Ground-state bootstrap of a loop of three Josephson junctions

Superconducting islands 1 and 2 and the ground, 0, are joined by the junctions 1–0, 1–2 (flux phase π) and 2–0. A junction of the default area, 1, has capacitance C and Josephson energy 10, in units of e²/2C. H = 4nᵀc⁻¹n + V, where c is the capacitance matrix in units of C, nⱼ = −i ∂/∂φⱼ counts Cooper pairs, with no cut-off, and
  V = −10 cos φ₁ − 10 cos φ₂ + 10 cos(φ₁ − φ₂).
Bound the ground energy E₀ on both sides.

Bounds, including derived ones, are rounded outwards (lower ones down, upper ones up). Gaps and growth factors come from the printed numbers.

Here c = [2, −1; −1, 2], so the charging energy is (8n₁² + 8n₁n₂ + 8n₂²)/3. The ground state is invariant under (φ₁, φ₂) → (−φ₁, −φ₂) and (φ₁, φ₂) → (φ₂, φ₁). For an angle θ, write i[H, θ] = 2κm with [θ, m] = i, and V′ = i[m, V]. The stationarity of m sin tθ is the recursion 2κt⟨m cos tθ m⟩ = ⟨V′ sin tθ⟩ − ½κt³⟨cos tθ⟩. For instance, at t = 1:
  θ = φ₁: κ = 8/3, m = n₁ + 0.5n₂, V′ = 10 sin φ₁ + 5 sin φ₂ − 5 sin(φ₁ − φ₂)
    ⟨m cos θ m⟩ = (30 − 8⟨cos φ₁⟩ − 15⟨cos φ₂⟩ − 30⟨cos 2φ₁⟩ − 15⟨cos(φ₁ + φ₂)⟩ + 15⟨cos(φ₁ − φ₂)⟩ + 15⟨cos(2φ₁ − φ₂)⟩)/32
  θ = φ₁ − φ₂: κ = 8/3, m = 0.5n₁ − 0.5n₂, V′ = 5 sin φ₁ − 5 sin φ₂ − 10 sin(φ₁ − φ₂)
    ⟨m cos θ m⟩ = (−30 + 15⟨cos φ₁⟩ + 15⟨cos φ₂⟩ − 8⟨cos(φ₁ − φ₂)⟩ − 15⟨cos(2φ₁ − φ₂)⟩ − 15⟨cos(φ₁ − 2φ₂)⟩ + 30⟨cos(2φ₁ − 2φ₂)⟩)/32

For a real periodic F, H is the local energy ε = (H exp F)/exp F plus a positive form in the operators ∂ⱼ − ∂ⱼF. Take
  F = 1.1 cos φ₁ + 1.1 cos φ₂ − 1.1 cos(φ₁ − φ₂)
  ∂₁F = −1.1 sin φ₁ + 1.1 sin(φ₁ − φ₂)
  ∂₂F = −1.1 sin φ₂ − 1.1 sin(φ₁ − φ₂)
  ε = (−363 − 409 cos φ₁ − 409 cos φ₂ + 121 cos 2φ₁ + 121 cos(φ₁ + φ₂) + 409 cos(φ₁ − φ₂) + 121 cos 2φ₂ − 121 cos(2φ₁ − φ₂) − 121 cos(φ₁ − 2φ₂) + 121 cos(2φ₁ − 2φ₂))/75
A sum of squares proves ε ≥ −10.7, so E₀ ≥ −10.7. With more harmonics,
  F = 0.74 cos φ₁ + 0.74 cos φ₂ + 0.11 cos(φ₁ + φ₂) − 0.8 cos(φ₁ − φ₂) − 0.08 cos(2φ₁ − φ₂) − 0.08 cos(φ₁ − 2φ₂) − 0.03 cos(2φ₁ − 2φ₂)
  ε = (−18135 − 58786 cos φ₁ − 58786 cos φ₂ + 5476 cos 2φ₁ + 11884 cos(φ₁ + φ₂) + 56116 cos(φ₁ − φ₂) + 5476 cos 2φ₂ − 264 cos 3φ₁ + 2442 cos(2φ₁ + φ₂) − 10012 cos(2φ₁ − φ₂) + 2442 cos(φ₁ + 2φ₂) − 10012 cos(φ₁ − 2φ₂) − 264 cos 3φ₂ − 1776 cos(3φ₁ − φ₂) + 363 cos(2φ₁ + 2φ₂) + 4000 cos(2φ₁ − 2φ₂) − 1776 cos(φ₁ − 3φ₂) + 1476 cos(3φ₁ − 2φ₂) + 1476 cos(2φ₁ − 3φ₂) + 192 cos(4φ₁ − 2φ₂) + 1152 cos(3φ₁ − 3φ₂) + 192 cos(2φ₁ − 4φ₂) + 144 cos(4φ₁ − 3φ₂) + 144 cos(3φ₁ − 4φ₂) + 36 cos(4φ₁ − 4φ₂))/7500
Now ε ≥ −10.23, so E₀ ≥ −10.23.

At level L, an operator O combines products of up to L of V's exponentials, and of up to L − 1 with one nⱼ. Every state has ⟨O†O⟩ ≥ 0, and the ground state is stationary and has ⟨O†[H, O]⟩ ≥ 0 too. The least and greatest ⟨H⟩ that they allow bound E₀, by exactly checked semidefinite duals. The gap is from the lower bound to the best trial energy, relative to the zero-point energy, E₀ − min V ≈ 5.52.

L | operators | lower, from ⟨O†O⟩ alone | lower | upper | gap | seconds
1 | 9 | −11.07 | −10.59 | none | 0.20 | 0.1
2 | 33 | −9.64 | −9.505 | −8.14 | 0.0041 | 0.2
3 | 75 | −9.503 | −9.482521 | −8.84 | 9.1×10⁻⁶ | 1

Trial states give E₀ ≤ −8.42 (a product state) and E₀ ≤ −9.482471 (all |nⱼ| ≤ 15). The bootstrap's upper bound can't pass about −9.20, the ground energy with n shifted by (1/3, 1/3), whose commutators are the same. With constraints left out at level 2:

restriction | lower | distance from the best trial energy grows by
no exponential multiplies an nⱼ | −9.69 | ×9.2
only multiples of one term's angle | −9.545 | ×2.8
⟨O†[H, O]⟩ ≥ 0 only at level 1, stationarity kept | −9.63 | ×6.5
no product of two exponentials | −9.72 | ×11
no new operator uses φ₁ − φ₂ | −9.65 | ×7.4

The constraints bound other means too. The last two columns are uncertified.

mean of | certified at level 2, with ⟨H⟩ ≤ the trial energy | an optimum of ⟨O†O⟩ ≥ 0 at level 1 | product state
cos φ₁ | [0.364, 0.415] | 0.43 | 0.50
cos(φ₁ − φ₂) | [−0.436, −0.337] | −0.43 | −0.13
n₁² | [0.502, 0.596] | 0.43 | 0.54
n₁n₂ | [−0.33, −0.22] | −0.21 | 0 within 10⁻⁴

O = −sin φ₁ + sin φ₂ − sin(φ₁ − φ₂) has zero mean, ⟨O[H, O]⟩ ≤ 3.612 and ⟨O²⟩ ≥ 3.971, so E₁ − E₀ ≤ 0.910 (diagonalization gives 0.670). With a flux phase of 0 on junction 1–2 instead, level 2 and a trial state put E₀ in [−21.4051, −21.4017], lower by at least 11.9. With a flux phase of π/2 on junction 1–2 instead, level 2 and a trial state put E₀ in [−18.0212, −18.0184], lower by at least 8.53. The harmonic approximation min V + ½Σω, with min V ≈ −15 and ω ≈ 6.32, 6.32, gives −8.68, which is provably too high.